Casimir inequalities for the spin-1 Heisenberg chain of linked isosceles triangles

Each cell n ∈ ℤ has spins aₙ, bₙ and cₙ of length 1 (ħ = 1), and

H = Σₙ [4 (aₙ·bₙ + bₙ·cₙ) + 2 aₙ·cₙ + cₙ·aₙ₊₁].

Bound the ground-state energy per cell, e, in exact rationals by adding angular momenta.

Bounds and percentage ranges are rounded outwards (lower ends down, upper ends up), but a fraction's decimal after ≈ is rounded to the nearest. The gap and percentages come from the printed bounds.

Averaged over n, let x = ⟨aₙ·bₙ + bₙ·cₙ⟩/2, y = ⟨aₙ·cₙ⟩ and z = ⟨cₙ·aₙ₊₁⟩, so that e = 8x + 2y + z. A block here is two groups of spins, with one coupling inside each and one between them. The pairs in a group of total length A add up to [A(A + 1) − Σs(s + 1)]/2, and groups of lengths A ≥ B have a scalar product in [−B(A + 1), AB]. A block's lowest level, averaged over its images under the lattice's symmetries, is a linear inequality on the means, and a linear program combines these.

Single bonds give x ≥ −2, y ≥ −2 and z ≥ −2, so e ≥ −16 − 4 − 2 = −22.

Blocks of three spins:
- With a₁ + c₁ of length 0, 1 or 2, 2 b₁·(a₁ + c₁) + a₁·c₁ is at least 0 − 2 = −2, −4 − 1 = −5 or −6 + 1 = −5, so 4x + y ≥ −5 (the last optimum had −10).
Then e = 2(4x + y) + z ≥ −10 − 2 = −12. An optimal point is x = −1, y = −1, z = −2. Such blocks of four, five or six gain nothing in x, y and z alone.

Bring in the uncoupled p = ⟨bₙ·aₙ₊₁ + cₙ·bₙ₊₁⟩/2 and q = ⟨aₙ·aₙ₊₁ + cₙ·cₙ₊₁⟩/2, which must cancel in the end:
- With a₁ + b₁ + a₂ of length 0, 1, 2 or 3, 2 c₁·(a₁ + b₁ + a₂) + a₁·b₁ + a₁·a₂ + b₁·a₂ is at least 0 − 3 = −3, −4 − 2 = −6, −6 + 0 = −6 or −8 + 3 = −5, so 3x + 2y + 2z + p + q ≥ −6.
- c₁·(b₁ + a₂) ≥ −1×(2 + 1), so x + z ≥ −3.
- With a₁ + b₁ of length 0, 1 or 2, −a₂·(a₁ + b₁) + a₁·b₁ is at least 0 − 2 = −2, −1 − 1 = −2 or −2 + 1 = −1, so x − p − q ≥ −2.
Then e = (5/3)(4x + y) + (1/6)(3x + 2y + 2z + p + q) + (2/3)(x + z) + (1/6)(x − p − q) ≥ −25/3 − 1 − 2 − 1/3 = −35/3 ≈ −11.6667. An optimal point is x = −4/3, y = 1/3, z = −5/3, p = 1, q = −1/3.

Bring in the uncoupled r = ⟨cₙ·aₙ₊₂⟩, which must cancel in the end:
- With b₁ + a₂ of length 0, 1 or 2, 2 c₁·(b₁ + a₂) + b₁·a₂ is at least 0 − 2 = −2, −4 − 1 = −5 or −6 + 1 = −5, so 2x + 2z + p ≥ −5.
- With c₁ + a₂ + b₂ of length 0, 1, 2 or 3, −a₃·(c₁ + a₂ + b₂) + c₁·a₂ + c₁·b₂ + a₂·b₂ is at least 0 − 3 = −3, −1 − 2 = −3, −2 + 0 = −2 or −3 + 3 = 0, so x + z − q − r ≥ −3.
- With c₁ + a₃ of length 0, 1 or 2, −2 b₂·(c₁ + a₃) + c₁·a₃ is at least 0 − 2 = −2, −2 − 1 = −3 or −4 + 1 = −3, so −4p + r ≥ −3.
Then e = (17/10)(4x + y) + (3/20)(3x + 2y + 2z + p + q) + (3/10)(2x + 2z + p) + (1/10)(x + z − q − r) + (1/20)(x − p − q) + (1/10)(−4p + r) ≥ −17/2 − 9/10 − 3/2 − 3/10 − 1/10 − 3/10 = −58/5 = −11.6. An optimal point is x = −13/10, y = 1/5, z = −8/5, p = 4/5, q = −1/10, r = 1/5.

All two-group blocks of up to six among seven consecutive spins (ordered a₁, b₁, c₁, a₂, …), with 12 unknowns, stay at −58/5. The uncoupled p, q and r were picked with hindsight, by trying subsets of the means in this program's certificate.

From above, take products of blocks in which two groups at full length are coupled to their least total spin. The projection theorem gives the moments, and a bond between blocks has their product. Periods of 1, 2 and 3 cells were searched.
- Single spins, repeated every two cells: point a₁, c₁, b₂ up and b₁, a₂, c₂ down. Then x = −1, y = 1 and z = −1, so e ≤ −7.
- Pairs, repeated every two cells: couple a₁ with b₁ to a singlet, so that ⟨a₁·b₁⟩ = −2; likewise c₁ with a₂; likewise b₂ with c₂. Then x = (−2×2 + 2×0)/4 = −1, y = 0 and z = (−2 + 0)/2 = −1, so e ≤ −9.
- Up to five spins, repeated every two cells: couple a₁ + c₁ (spin 2) with b₁ to total spin 1, pointing up, so that, for example, ⟨a₁·b₁⟩ = −3/2, ⟨aᶻ₁⟩ = 3/4 and ⟨bᶻ₁⟩ = −1/2; likewise a₂ + c₂ with b₂, pointing down. Then x = −3/2, y = 1 and z = −9/16, so e ≤ −169/16 = −10.5625.

Numerically, locally translation-invariant density matrices on 7 spins certify e ≥ −11.305 (0.9 s for the best cluster tried), and a matrix-product state of bond dimension 32 certifies e ≤ −11.290 (0.8 s). The gap between the rational bounds −58/5 and −169/16 is 1.04, about 9.2% of |e| ≈ 11.290. By the numerical bounds, the rational lower bound's own error is 28 to 30% of that gap.

The matrix-product state has x = −1.396, y = 0.603, z = −1.329, p = 0.579, q = −0.325 and r = 0.146 (uncertified). Its excess over −58/5 is the sum of each inequality's slack times its multiplier:

inequality | slack | multiplier | product
4x + y ≥ −5 | 0.019 | 17/10 | 0.032
3x + 2y + 2z + p + q ≥ −6 | 0.614 | 3/20 | 0.092
2x + 2z + p ≥ −5 | 0.129 | 3/10 | 0.039
x + z − q − r ≥ −3 | 0.454 | 1/10 | 0.045
x − p − q ≥ −2 | 0.350 | 1/20 | 0.018
−4p + r ≥ −3 | 0.830 | 1/10 | 0.083

These products, from the rounded means, add up to 0.309.